Density-matrix bounds for the azidyl radical (N₃) as N1–N2–N3 bends, (11e, 8o)

The model geometry is linear, with these bond lengths in Å: N1–N2, N2–N3 1.17. From there the angle N1–N2–N3 is set to θ = 90°, 105°, 120°, 135°, 150°, 165° and 180°. At each point H is the Coulomb Hamiltonian of 11 electrons in the 8 natural orbitals of a ²B₂ CASSCF/cc-pVDZ solution, with 5 inner orbitals (3 a₁, 2 b₂) kept full. The orbitals are instead those of ²A₂ at 90°. This finite model is defined by its integrals in double precision, and its lower bounds say nothing about the continuum.

Orbitals at 165° (C2v labels; main atomic weights):
1 (b₂): nonbonding; N1/N3 2s 69%, N1/N3 2p 30%
2 (a₁): nonbonding; N1/N3 2s 59%, N1/N3 2p 37%
3 (b₁): π(N–N); N2 2p 60%, N1/N3 2p 40%
4 (a₁): in-plane π(N–N); N2 2p 61%, N1/N3 2p 38%
5 (a₂): nonbonding π; N1/N3 2p 99%
6 (b₂): nonbonding; N1/N3 2p 99%
7 (b₁): π*(N–N); N1/N3 2p 59%, N2 2p 40%
8 (a₁): in-plane π*(N–N); N1/N3 2p 62%, N2 2p 37%

E(θ) is H's lowest doublet eigenvalue, in millihartree (mEh) from −163.227 hartree. The correlation energy will mean its depth below Φ, the high-spin determinant of these orbitals with most weight in that state. How do the lower bounds hold up along this path, and what do they prove about its shape?

Energy bounds are rounded outwards (lower ones down, upper ones up). The gaps and percentages that follow come from the printed numbers.

⟨H⟩ is linear in the one- and two-electron density matrices (the moments), so its minimum under conditions that every state obeys is a lower bound, here certified in interval arithmetic. The minimizing moments are called the optimum. With annihilators a, occupations n = a†a and their total N, ⟨B†B⟩ ≥ 0 for any linear combination B of monomials aa (D), a†a† (Q) or a†a (G). For aaa (T1) or a†aa (T2), the three-electron terms cancel in ⟨B†B + BB†⟩ ≥ 0. With S_z = S = 1/2, the sum rules are ⟨X(N↑ − 6)⟩ = ⟨X(N↓ − 5)⟩ = ⟨XS₊⟩ = 0 for X = 1 or a†a.

Full CI gives the trial state Ψ, which is numerically exact, so the gaps below are the lower bounds' own slack.
θ | state | natural occupations | weight of Φ | correlation energy | E ≤
90° | ²A₂ | 2.00 1.99 1.99 1.94 1.86 1.00 0.14 0.08 | 0.88 | 135 | −27.127
105° | ²B₂ | 1.99 1.98 1.97 1.93 1.87 0.96 0.15 0.15 | 0.84 | 149 | 31.11
120° | ²B₂ | 1.99 1.99 1.97 1.93 1.90 0.98 0.12 0.12 | 0.87 | 144 | −50.59
135° | ²B₂ | 1.99 1.99 1.97 1.93 1.91 0.99 0.11 0.10 | 0.88 | 140 | −96.46
150° | ²B₂ | 1.99 1.99 1.98 1.93 1.92 0.99 0.11 0.09 | 0.89 | 136 | −121.44
165° | ²B₂ | 1.99 1.99 1.98 1.94 1.92 0.99 0.10 0.08 | 0.89 | 134 | −133.97
180° | ²B₂ | 1.99 1.99 1.98 1.94 1.92 0.99 0.10 0.08 | 0.90 | 133 | −137.75

Lower bounds, with each gap as a share of the correlation energy:
θ | DQ | DQG | DQG+T1 | DQG+T1+T2
90° | −525 (369%) | −40.96 (10%) | −36.25 (6.8%) | −28.416 (0.95%)
105° | −615 (434%) | −1.2 (22%) | 9.9 (14%) | 27.58 (2.4%)
120° | −678 (436%) | −74.1 (16%) | −66.56 (11%) | −52.69 (1.5%)
135° | −710 (438%) | −119.9 (17%) | −112.27 (11%) | −98.55 (1.5%)
150° | −696 (422%) | −146.0 (18%) | −137.61 (12%) | −123.82 (1.8%)
165° | −666 (397%) | −159.2 (19%) | −150.45 (12%) | −136.85 (2.1%)
180° | −658 (391%) | −163.2 (19%) | −154.41 (13%) | −140.93 (2.4%)
mean seconds | 0.5 | 0.9 | 1.9 | 14

Next is the DQG optimum, uncertified. An eigenvalue is the least value of a condition's mean square over B with coefficients of norm 1 (– if above −10⁻⁵). At 105°, 120°, 135°, 150°, 165° and 180° another doublet is so close that the optimum may resemble a mixture of states.
θ | DQG gap | largest difference from Ψ's occupations | T1 eigenvalue | T2 eigenvalue | gap closed by T1
90° | 13.833 | 0.021 | −0.012 | −0.022 | 34%
105° | 32.31 | 0.33 | −0.032 | −0.041 | 34%
120° | 23.51 | 0.14 | −0.020 | −0.031 | 32%
135° | 23.44 | 0.22 | −0.022 | −0.032 | 33%
150° | 24.56 | 0.34 | −0.025 | −0.033 | 34%
165° | 25.23 | 0.42 | −0.026 | −0.036 | 35%
180° | 25.45 | 0.44 | −0.026 | −0.035 | 35%

At 105°, where the DQG gap is largest in mEh, Ψ has the leading weights |22222100⟩ 0.839, |22221011⟩ 0.043, |22212101⟩ 0.023 (digits are occupations of that point's natural orbitals, in order). The DQG optimum violates T1, for example on orbitals 3 [π(N–N)], 5 [nonbonding π] and 7 [π*(N–N)]. For B = a₇↓a₅↓a₃↓ (braces are anticommutators), {B†, B} = n₃↓n₅↓n₇↓ + (1−n₃↓)(1−n₅↓)(1−n₇↓) = 1 − n₃↓ − n₅↓ − n₇↓ + n₃↓n₅↓ + n₃↓n₇↓ + n₅↓n₇↓ has the mean 0.002 in Ψ, but −0.023 in that optimum. Alone, this inequality gives E ≥ −0.3, closing 2.8% of the gap.

That optimum also violates T2, for example on orbitals 4 [in-plane π(N–N)], 5 [nonbonding π], 6 [nonbonding], 7 [π*(N–N)] and 8 [in-plane π*(N–N)]. Take B₁ = a†₇↑a₈↓a₆↓ and B₂ = a†₅↑a₈↓a₄↓.
rounded mean of | Ψ | DQG
{B₁†, B₁} = n₆↓(1−n₇↑)n₈↓ + (1−n₆↓)n₇↑(1−n₈↓) = n₇↑ − n₆↓n₇↑ + n₆↓n₈↓ − n₇↑n₈↓ | 0.052 | 0.004
{B₂†, B₂} = n₄↓(1−n₅↑)n₈↓ + (1−n₄↓)n₅↑(1−n₈↓) | 0.022 | −0.002
{B₁†, B₂} = [n₈↓ + (1−n₈↓)]a†₅↑a†₆↓a₇↑a₄↓ = a†₅↑a†₆↓a₇↑a₄↓ | −0.020 | −0.025
The last column's −0.002 for B₂ is already impossible, and the cross term makes it worse. For B = B₁ + B₂, ⟨B†B + BB†⟩ = 0.004 − 0.002 − 2×0.025 = −0.048, against 0.034 in Ψ. Alone, this 2×2 block gives E ≥ −0.3, closing 2.8% of the gap.

At 165°, Ψ has the leading weights |22222100⟩ 0.893, |22212101⟩ 0.021, |22220120⟩ 0.020. The DQG optimum violates T1, for example on orbitals 4 [in-plane π(N–N)], 6 [nonbonding] and 8 [in-plane π*(N–N)]. For B = a₈↓a₆↓a₄↓, {B†, B} = n₄↓n₆↓n₈↓ + (1−n₄↓)(1−n₆↓)(1−n₈↓) = 1 − n₄↓ − n₆↓ − n₈↓ + n₄↓n₆↓ + n₄↓n₈↓ + n₆↓n₈↓ has the rounded mean 0.000 in Ψ, but −0.024 in that optimum. Alone, this inequality gives E ≥ −157.0, closing 8.7% of the gap.

That optimum also violates T2, for example on orbitals 5 [nonbonding π], 6 [nonbonding] and 7 [π*(N–N)]. For B = a†₆↓a₇↑a₅↑, {B†, B} = n₅↑(1−n₆↓)n₇↑ + (1−n₅↑)n₆↓(1−n₇↑) = n₆↓ − n₅↑n₆↓ + n₅↑n₇↑ − n₆↓n₇↑ has the mean 0.013 in Ψ, but −0.018 in that optimum. Alone, this inequality gives E ≥ −158.9, closing 1.2% of the gap.

At 180°, Ψ has the leading weights |22222100⟩ 0.895, |22212101⟩ 0.021, |22220120⟩ 0.020. The DQG optimum violates T1, for example on orbitals 4 [π(N–N)], 6 [nonbonding π] and 8 [π*(N–N)]. For B = a₈↓a₆↓a₄↓, {B†, B} = n₄↓n₆↓n₈↓ + (1−n₄↓)(1−n₆↓)(1−n₈↓) = 1 − n₄↓ − n₆↓ − n₈↓ + n₄↓n₆↓ + n₄↓n₈↓ + n₆↓n₈↓ has the rounded mean 0.000 in Ψ, but −0.024 in that optimum. Alone, this inequality, the better of two tried, gives E ≥ −160.9, closing 9.0% of the gap.

One point's lower bound and another's upper bound enclose E(105°) − E(180°), which the trial energies put at 168.86.
conditions | at least | at most | width over that
DQG | −1.2 − (−137.75) = 136.55 | 31.11 − (−163.2) = 194.31 | 34%
DQG+T1 | 9.9 − (−137.75) = 147.65 | 31.11 − (−154.41) = 185.52 | 22%
DQG+T1+T2 | 27.58 − (−137.75) = 165.33 | 31.11 − (−140.93) = 172.04 | 4.0%
DQG+T1+T2 proves that 180° is the lowest of these points in this orbital space, whereas DQG+T1 cannot rule out 165°.